Order of two Bloch levels at k = (1, 0, 0) in a body-centred tetragonal lattice with space group I4cm

A particle in the infinite continuum has H = −∇² + V, with

V = C₁ − 2 C₂
C₁ = sin 2x sin y cos z − sin x sin 2y cos z
C₂ = cos x cos y sin 2z

The coordinates are the phases bᵢ·r of the conventional cell's reciprocal basis, so ∇² = ∂x² + ∂y² + 1.5∂z², with energies in units of ħ²b₁²/2m. Reciprocal vectors G = (h, j, l) have integer entries with h + j + l even, and |G|² = h² + j² + 1.5l².

At Bloch vector k = (1, 0, 0), sector A is even under (x, y, z) → (−x, y, z + π) and (−y, −x, z + π). Sector B is even under (x, −y, z + π), and odd under (−x, y, z + π). Bound their lowest levels, E_A and E_B, and Δ = E_B − E_A.

Bounds are rounded outwards (lower ones down, upper ones up). Percentages and bounds on Δ come from the printed numbers.

Term by term V ≥ −(1×2 + 2×1) = −4, and subdividing the cell proves V ≥ v = −2.16.

Sector A has symmetrized waves of kinetic energy 1, 5, 7, …, of which nine are needed.

function | kinetic energy t | mean square
f₁ = cos x + cos y | 1 | 1
f₂ = cos 2x cos y + cos x cos 2y | 5 | 1/2
f₃ = cos x sin 2z + cos y sin 2z | 7 | 1/2
f₄ = cos 2x cos y sin 2z + cos x cos 2y sin 2z | 11 | 1/4
f₅ = sin 3x sin y cos z − sin x sin 3y cos z | 11.5 | 1/4
f₆ = sin 3x sin y sin z − sin x sin 3y sin z | 11.5 | 1/4
f₇ = sin 3x sin y sin 3z − sin x sin 3y sin 3z | 23.5 | 1/4
f₈ = cos x cos 4z + cos y cos 4z | 25 | 1/2
f₉ = cos 2x cos y cos 4z + cos x cos 2y cos 4z | 29 | 1/4

C₁f₁ = (1/2) f₅
C₂f₁ = (1/2) f₃ + (1/2) f₄
Vf₁ = −f₃ − f₄ + 0.5 f₅
C₁f₃ = (1/4) f₆ + (1/4) f₇
C₂f₃ = (1/4) f₁ + (1/4) f₂ − (1/4) f₈ − (1/4) f₉
Vf₃ = −0.5 f₁ − 0.5 f₂ + 0.25 f₆ + 0.25 f₇ + 0.5 f₈ + 0.5 f₉

So f₁ has energy θ = 1, and squared couplings (after normalization) w₃ = 1²/2 = 0.5, w₄ = 1²/4 = 0.25 and w₅ = 0.5²/4 = 0.0625. Orthogonal to f₁ and f₃, H ≥ t + v ≥ 5 − 2.16 = 2.84. So E = 0.877 is a lower bound if the Schur complement of H − E on f₁ and f₃ is nonnegative. Each other function lowers that by at most the product of its couplings over t + v − E, which leaves [[a, b], [b, c]], with
a = 0.123 − 0.25/7.963 − 0.0625/8.463 ≥ 0.0842
c = 3.0615 − 0.125/1.963 − 0.015625/8.463 − 0.015625/20.463 − 0.125/21.963 − 0.0625/25.963 ≥ 2.9871
b = −0.5
As a > 0 and ac ≥ b², E_A ≥ 0.877. From above, f₁ + u f₃ has energy (1 − u + 3.5 u²)/(1 + 0.5 u²), and u = 0.16 gives E_A ≤ 0.918.

Sector B starts at t = 1, 3.5, 3.5, …, of which 17 are needed.

function | t | mean square
g₁ = sin x | 1 | 1/2
g₂ = cos x sin y sin z | 3.5 | 1/8
g₃ = cos x sin y cos z | 3.5 | 1/8
g₄ = sin 2x cos y | 5 | 1/4
g₅ = sin 2y cos z | 5.5 | 1/4
g₆ = sin x cos 2z | 7 | 1/4
g₇ = cos 2x sin 2y cos z | 9.5 | 1/8
g₈ = sin 2x cos y sin 2z | 11 | 1/8
g₉ = sin 2x cos y cos 2z | 11 | 1/8
g₁₀ = cos 3x sin y cos z | 11.5 | 1/8
g₁₁ = cos x sin 3y sin z | 11.5 | 1/8
g₁₂ = sin 2x cos 3y | 13 | 1/4
g₁₃ = cos x sin y sin 3z | 15.5 | 1/8
g₁₄ = sin x cos 4y | 17 | 1/4
g₁₅ = sin 2x cos 3y cos 2z | 19 | 1/8
g₁₆ = sin x cos 4y cos 2z | 23 | 1/8
g₁₇ = cos x sin 3y sin 3z | 23.5 | 1/8

C₁g₁ = (1/2) g₃ − (1/2) g₅ + (1/2) g₇ − (1/2) g₁₀
C₂g₁ = (1/2) g₈
Vg₁ = 0.5 g₃ − 0.5 g₅ + 0.5 g₇ − g₈ − 0.5 g₁₀
C₁g₅ = −(1/4) g₁ + (1/4) g₄ − (1/4) g₆ + (1/4) g₉ − (1/4) g₁₂ + (1/4) g₁₄ − (1/4) g₁₅ + (1/4) g₁₆
C₂g₅ = (1/4) g₂ + (1/4) g₁₁ + (1/4) g₁₃ + (1/4) g₁₇
Vg₅ = −0.25 g₁ − 0.5 g₂ + 0.25 g₄ − 0.25 g₆ + 0.25 g₉ − 0.5 g₁₁ − 0.25 g₁₂ − 0.5 g₁₃ + 0.25 g₁₄ − 0.25 g₁₅ + 0.25 g₁₆ − 0.5 g₁₇

Here θ = 1, and w₃ = 0.5²/4 = 0.0625, w₅ = 0.5²/2 = 0.125, w₇ = 0.5²/4 = 0.0625, w₈ = 1²/4 = 0.25 and w₁₀ = 0.5²/4 = 0.0625. Keeping g₁ and g₅, with E = 0.806 below 3.5 − 2.16:
a = 0.194 − 0.0625/0.534 − 0.0625/6.534 − 0.25/8.034 − 0.0625/8.534 ≥ 0.0289
c = 2.347 − 0.0625/0.534 − 0.03125/2.034 − 0.03125/4.034 − 0.015625/8.034 − 0.0625/8.534 − 0.03125/10.034 − 0.0625/12.534 − 0.03125/14.034 − 0.015625/16.034 − 0.015625/20.034 − 0.0625/20.534 ≥ 2.1824
b = −0.25
As a > 0 and ac ≥ b², E_B ≥ 0.806. From above, g₁ + u g₅ has energy (1 − 0.5 u + 2.75 u²)/(1 + 0.5 u²), and u = 0.11 gives E_B ≤ 0.973.

So far −0.112 ≤ Δ ≤ 0.096, which leaves the order open. Now let P project on a sector's n functions of least kinetic energy, listed above or not. Ritz's upper bound ignores the rest. Schur's lower bound keeps the couplings to them, but lowers V to −2.16 among them. Aronszajn's lowers W = V + 2.16 ≥ 0 to WP(PWP)⁻¹PW, and also bounds the second level, which Temple's inequality needs.

sector | n | Ritz (upper) | Schur | Aronszajn | Temple | (upper − best lower)/splitting | time
A | 1 | 1.00 | 0.83 | 0.84 | 0.55 | 720% | 4 ms
A | 4 | 0.917 | 0.878 | 0.878 | 0.835 | 176% | 4 ms
A | 9 | 0.88641 | 0.88594 | 0.88595 | 0.88383 | 2.1% | 4 ms
A | 21 | 0.88636 | 0.88595 | 0.88596 | 0.88398 | 1.8% | 6 ms
A | 47 | 0.88598805 | 0.88598786 | 0.88598786 | 0.88598552 | 0.00086% | 10 ms
B | 1 | 1.00 | 0.78 | 0.80 | −0.66 | 900% | 4 ms
B | 3 | 0.976 | 0.874 | 0.880 | 0.695 | 432% | 4 ms
B | 7 | 0.948 | 0.897 | 0.899 | 0.787 | 221% | 4 ms
B | 16 | 0.9148 | 0.9066 | 0.9067 | 0.8851 | 36% | 6 ms
B | 36 | 0.90836 | 0.90819 | 0.90819 | 0.90690 | 0.77% | 8 ms
B | 85 | 0.9082114 | 0.9082060 | 0.9082061 | 0.9081388 | 0.024% | 21 ms
B | 194 | 0.90820641 | 0.90820640 | 0.90820640 | 0.90820630 | 4.5×10⁻⁵% | 77 ms

Hence 0.02221835 ≤ Δ ≤ 0.02221855, and A is lower. Among all the levels at this k (uncertified), E_A is band 2 and E_B is shared by bands 3 and 4.

First-order perturbation theory gives Δ = 0, missing the splitting. Second order gives 1 − 0.5/6 − 0.25/10 − 0.0625/10.5 ≈ 0.885714 for A, which is provably too low, by about 1.2% of |Δ|. For B it gives 1 − 0.0625/2.5 − 0.125/4.5 − 0.0625/8.5 − 0.25/10 − 0.0625/10.5 ≈ 0.908917, which is provably too high, by about 3.2% of |Δ|.

Against E_B ≈ 0.9082, at n = 7 the Ritz value, 0.9471, is 0.0389 too high and the Schur bound, 0.8978, is 0.0104 too low. The omitted part of the state has mean kinetic energy 11 and mean potential −0.2 (uncertified), where the bound assumes −2.16. Giving every omitted function the least of their kinetic energies, 7, makes the Schur bound 0.8510, which multiplies its error by 5.5. Using the floor −4 instead makes the Schur bound 0.8821, which multiplies its error by 2.5.